First hole band in a continuum model of twisted bilayer WSe₂ at 1.5°

Take a moiré period of 12.7 nm and a mass of 0.43 mₑ, rounded so that a wave p = (h, j), in reciprocal vectors 60° apart, costs 29|p|² = 29(h² + hj + j²) meV. Summing over g = (1, 0), (−1, 1), (0, −1), and with illustrative couplings, one valley's holes see −10 Σ cos(g·r + 128°) in layer 1 and −10 Σ cos(g·r − 128°) in layer 2. Tunnelling out of layer 2 multiplies by −13 Σ exp(iq·r), over q = (−1/3, −1/3), (2/3, −1/3), (−1/3, 2/3). Bloch vector k has p = k + G + K in layer 1 and k + G − K in layer 2, with K = (1/3, 1/3). G is any reciprocal vector. With bands E₁(k) ≤ E₂(k) ≤ …, bound the first one's width W and the gap Δ = min E₂ − max E₁, and test whether the band is topological.

Bounds not marked as approximate are rounded outwards (lower ones down, upper ones up), scaled squared distances up and margins down. Percentages and bounds on W and Δ come from the printed numbers.

The potential is at least −29.8 and the tunnelling at most 39 in norm, so H ≥ 29|p|² − 68.8. Using that on the waves beyond a cutoff, in the Schur complement, gives a lower matrix to set against Ritz's. At Γ and ±K, combine each wave with its turns by 120°, which takes (1, 0) to (−1, 1), and by 240°, weighted by 1, ωᵐ and ω²ᵐ, with ω = exp(2πi/3). H conserves this rotation index m, and the waves with |p|² ≤ 1/3 give these small matrices:

k | m | layer: diagonal entry | size of coupling | lowest level ≤ | with more waves
Γ | 0 | 1: 29/3 − 10 cos 128° ≈ 15.823; 2: 29/3 − 10 cos 128° ≈ 15.823 | 26 | −10.17 | [−11.50, −11.49]
Γ | 1 | 1: 29/3 − 10 cos 248° ≈ 13.413; 2: 29/3 − 10 cos 248° ≈ 13.413 | 13 | 0.42 | [−6.34, −6.33]
Γ | 2 | 1: 29/3 − 10 cos 8° ≈ −0.236; 2: 29/3 − 10 cos 8° ≈ −0.236 | 13 | −13.23 | [−13.87, −13.86]
K | 0 | 1: 29/3 − 10 cos 128° ≈ 15.82; 2: 0 | 13√3 | −15.95 | [−17.85, −17.84]
K | 1 | 1: 29/3 − 10 cos 8° ≈ −0.236 | – | −0.23 | [−9.50, −9.49]
K | 2 | 1: 29/3 − 10 cos 248° ≈ 13.413 | – | 13.42 | [−1.66, −1.65]

Inversion with the layers swapped gives −K the levels of K, with the same m. In the whole zone |k| ≤ 1/√3, and one lower matrix serves for all levels below −8 if the omitted waves lie higher:

waves | omitted waves at least | upper − lower for E₁ and E₂ at the corners
24 | 29(√(13/3) − 1/√3)² − 68.8 ≈ −3 | up to about 26
42 | 29(√(19/3) − 1/√3)² − 68.8 ≈ 40 | up to about 0.029
72 | 29(√(31/3) − 1/√3)² − 68.8 ≈ 133 | up to about 6.1×10⁻⁵

The symmetry k → −k, the rotations and a mirror with complex conjugation leave 1/12 of the zone, a triangle with corners Γ = (0, 0), M = (1/2, 0) and K = (1/3, 1/3). Cut it into cells, and let μ ≤ E₁ be the lower matrix's least eigenvalue. For any point c, μ − 29|k − c|² is concave in k, so its least value at the corners bounds the whole cell. With rounded entries, four triangles give E₁ ≥ −18.06:

corners | μ there | c | 29 × squared distance to c | least difference
Γ, M, (1/6, 1/6) | −13.87, −17.50, −16.63 | (0.38, 0) | 4.19, 0.42, 1.10 | −18.06
(1/6, 1/6), (1/3, 1/12), K | −16.63, −17.24, −17.85 | (0.33, 0.25) | 1.37, 0.79, 0.21 | −18.06
(1/3, 1/12), (5/12, 1/6), K | −17.24, −17.67, −17.85 | (0.33, 0.25) | 0.79, 0.21, 0.21 | −18.06
(1/3, 1/12), M, (5/12, 1/6) | −17.24, −17.50, −17.67 | (0.45, 0.11) | 0.51, 0.27, 0.08 | −17.77

From above, freeze each cell's lowest state at its centre. Its energy is convex in k, so the corners prove E₁ ≤ −12.94:

corners | frozen state's energy there
Γ, (1/4, 0), (1/12, 1/12) | −12.94, −15.81, −14.94
(1/12, 1/12), (1/4, 0), (1/6, 1/6) | −14.93, −15.91, −16.42
(1/6, 1/6), M, K | −16.24, −16.68, −17.29
(1/4, 0), M, (1/6, 1/6) | −16.08, −17.12, −16.07

E₂ is bounded from below like E₁, after adding to the lower matrix a large multiple of the projector on the centre's lowest state, which has rank one. Conversely, E₁ ≤ −17.8450 at K, E₁ ≥ −13.8629 at Γ and E₂ ≤ −11.4928 at Γ, so Δ ≤ 2.3701 and W ≥ 3.9821. The slack is the distance to that, as a share of it. Now bisect the worst cell repeatedly, each half keeping its parent's bound if that is better. Here the corner values and distances aren't rounded.

triangles, at most | min E₁ ≥ | max E₁ ≤ | min E₂ ≥ | W ≤ | slack | time
4 | −18.05 | −12.94 | −12.20 | 5.11 | 28% | 0.3 s
16 | −17.8487 | −13.8623 | −11.4934 | 3.9864 | 0.11% | 1.0 s

So 3.9821 ≤ W ≤ 3.9864 and 2.3689 ≤ Δ ≤ 2.3701 meV. The band is isolated, with Δ/W ≥ 0.59, and has m = 2, 0 and 0 at Γ, K and −K. Up to sign, their sum is the Chern number modulo 3, so it isn't zero.

As the tunnelling varies from its 13 meV, these are the lowest state's m and the least margin by which it lies below the next:

tunnelling | Γ | K | −K
2 | 2, by 1.9 | 0, by 2.5 | 0, by 2.5
5 | 2, by 4.7 | 0, by 3.4 | 0, by 3.4
12 | 2, by 3.5 | 0, by 7.6 | 0, by 7.6
30 | 0, by 14 | 0, by 20 | 0, by 20

So bands 1 and 2 touch at Γ between 12 and 30.